The hyperfine ground state of a metal ion with 12 nuclei

A spin 1, S₁, has H = Σ A S₁·I (model values, MHz) with 1 × ⁵⁹Co (I = 7/2, A = 60), 2 × ³¹P (I = 1/2, A = 15), 2 × ¹H (I = 1/2, A = 12), 6 × ¹⁹F (I = 1/2, A = 1) and 1 × ¹H (I = 1/2, A = −8). Bound the lowest energy E₀.

Bounds are rounded outwards (lower ones down, upper ones up), term by term in the sums for δ. Errors come from the printed bounds.

E₀ is at least the sum of the minima of H's parts, and for spins a ≤ b a dot product lies between −a(b+1) and ab. Nucleus by nucleus, E₀ ≥ −60×1×(7/2 + 1) − 2×15×(1/2)×(1 + 1) − 2×12×(1/2)×(1 + 1) − 6×1×(1/2)×(1 + 1) − 8×1×(1/2) = −334.

Call the groups' total spins S₂ to S₆. A star of bonds has no sign problem, so by Perron–Frobenius the ground state has each at its largest size, K = 7/2 for S₂, 2×1/2 = 1 for S₃, 2×1/2 = 1 for S₄, 6×1/2 = 3 for S₅ and 1/2 for S₆. Lieb–Mattis gives its total spin, S = |7/2 + 1 + 1 + 3 − 1/2 − 1| = 7. The collinear state gives E₀ ≤ −1×(60×7/2 + 15×1 + 12×1 + 1×3 + 8×1/2) = −244, and group by group E₀ ≥ −60×1×(7/2 + 1) − 15×1×(1 + 1) − 12×1×(1 + 1) − 1×1×(3 + 1) − 8×1×(1/2) = −332.

Slice the couplings into nested layers, each with one coupling to a sum of spins S(…):
  45 S₁·S₂ ≥ −45×1×(7/2 + 1) = −202.5
  3 S₁·S(2,3) ≥ −3×1×(9/2 + 1) = −16.5
  11 S₁·S(2,3,4) ≥ −11×1×(11/2 + 1) = −71.5
  S₁·S(2,3,4,5) ≥ −1×1×(17/2 + 1) = −9.5
  −8 S₁·S₆ ≥ −8×1×(1/2) = −4
So E₀ ≥ −304.

The negative couplings give at least −4, and the positive ones can be treated better. Split S₁ into 2 spins 1/2, and minimize each alone. For spin 1/2 and A > 0 the ground state has every group up and the central spin down, mixed with single flip-flops. Its energy is −ΣAK/2 − δ, where the secular equation reads δ = Σ A²K/(2ΣAK + 2δ − A). Here 2ΣAK = 480 and A²K = 60²×7/2 = 12600, 15²×1 = 225, 12²×1 = 144, 1²×3 = 3. The right side falls with δ, so upper and lower bounds alternate, starting from half the largest A:
  δ ≤ 30 gives δ ≥ 12600/480 + 225/525 + 144/528 + 3/539 ≥ 26.25 + 0.42 + 0.27 + 0.005 = 26.945
  δ ≥ 26.945 gives δ ≤ 12600/473.89 + 225/518.89 + 144/521.89 + 3/532.89 ≤ 26.59 + 0.44 + 0.28 + 0.006 = 27.316
  δ ≤ 27.316 gives δ ≥ 12600/474.632 + 225/519.632 + 144/522.632 + 3/533.632 ≥ 26.546 + 0.432 + 0.275 + 0.005 = 27.258
  δ ≥ 27.258 gives δ ≤ 12600/474.516 + 225/519.516 + 144/522.516 + 3/533.516 ≤ 26.554 + 0.434 + 0.276 + 0.006 = 27.27
So E₀ ≥ −4 − 2×(480/4 + 27.27) = −298.54.

From above, couple spins of sizes a and b to c (a ⊗ b → c), step by step. In a coupled state Sᵢ acts as gᵢS(X) (projection theorem), with g = 1 at first. Joining X to Y adds the energy G times the product S(X)·S(Y), where G = Σ A gᵢgⱼ over the bonds between them:
  Align S(3,4) to 2: g = 1/2.
  S₁ with S₂, 1 ⊗ 7/2 → 5/2: product (8.75 − 2 − 15.75)/2 = −4.5, G = 60, energy −270; g scales by (2 − 4.5)/8.75 = −2/7 and 9/7.
  S(1,2) with S(3,4), 5/2 ⊗ 2 → 9/2: product (24.75 − 8.75 − 6)/2 = 5, G = 15×(−2/7)×(1/2) + 12×(−2/7)×(1/2) = −27/7, energy −135/7; g scales by (8.75 + 5)/24.75 = 5/9 and 4/9.
  S(1,2,3,4) with S₆, 9/2 ⊗ 1/2 → 4: product (20 − 24.75 − 0.75)/2 = −2.75, G = −8×(−10/63) = 80/63, energy −220/63; g scales by (24.75 − 2.75)/20 = 11/10 and −1/10.
  S(1,2,3,4,6) with S₅, 4 ⊗ 3 → 7: product (56 − 20 − 12)/2 = 12, G = 1×(−11/63) = −11/63, energy −44/21.
So E₀ ≤ −270 − 135/7 − 220/63 − 44/21 = −18577/63, with S = 7.

Diagonalizing 47 states certifies −297.80 ≤ E₀ ≤ −297.79 MHz. Measured from the upper end, and relative to the 53.79 that it gains below the collinear state, the errors are 67% for nuclei, 64% for groups, 12% for layers, 1.4% for δ and 5.4% for the coupled state. At total Sᶻ = 7, ⟨Sᶻ⟩ ≈ −0.759 for S₁, 3.202 for S₂, 0.982 for S₃, 0.986 for S₄, 2.999 for S₅ and −0.411 for S₆, which add up to it apart from rounding.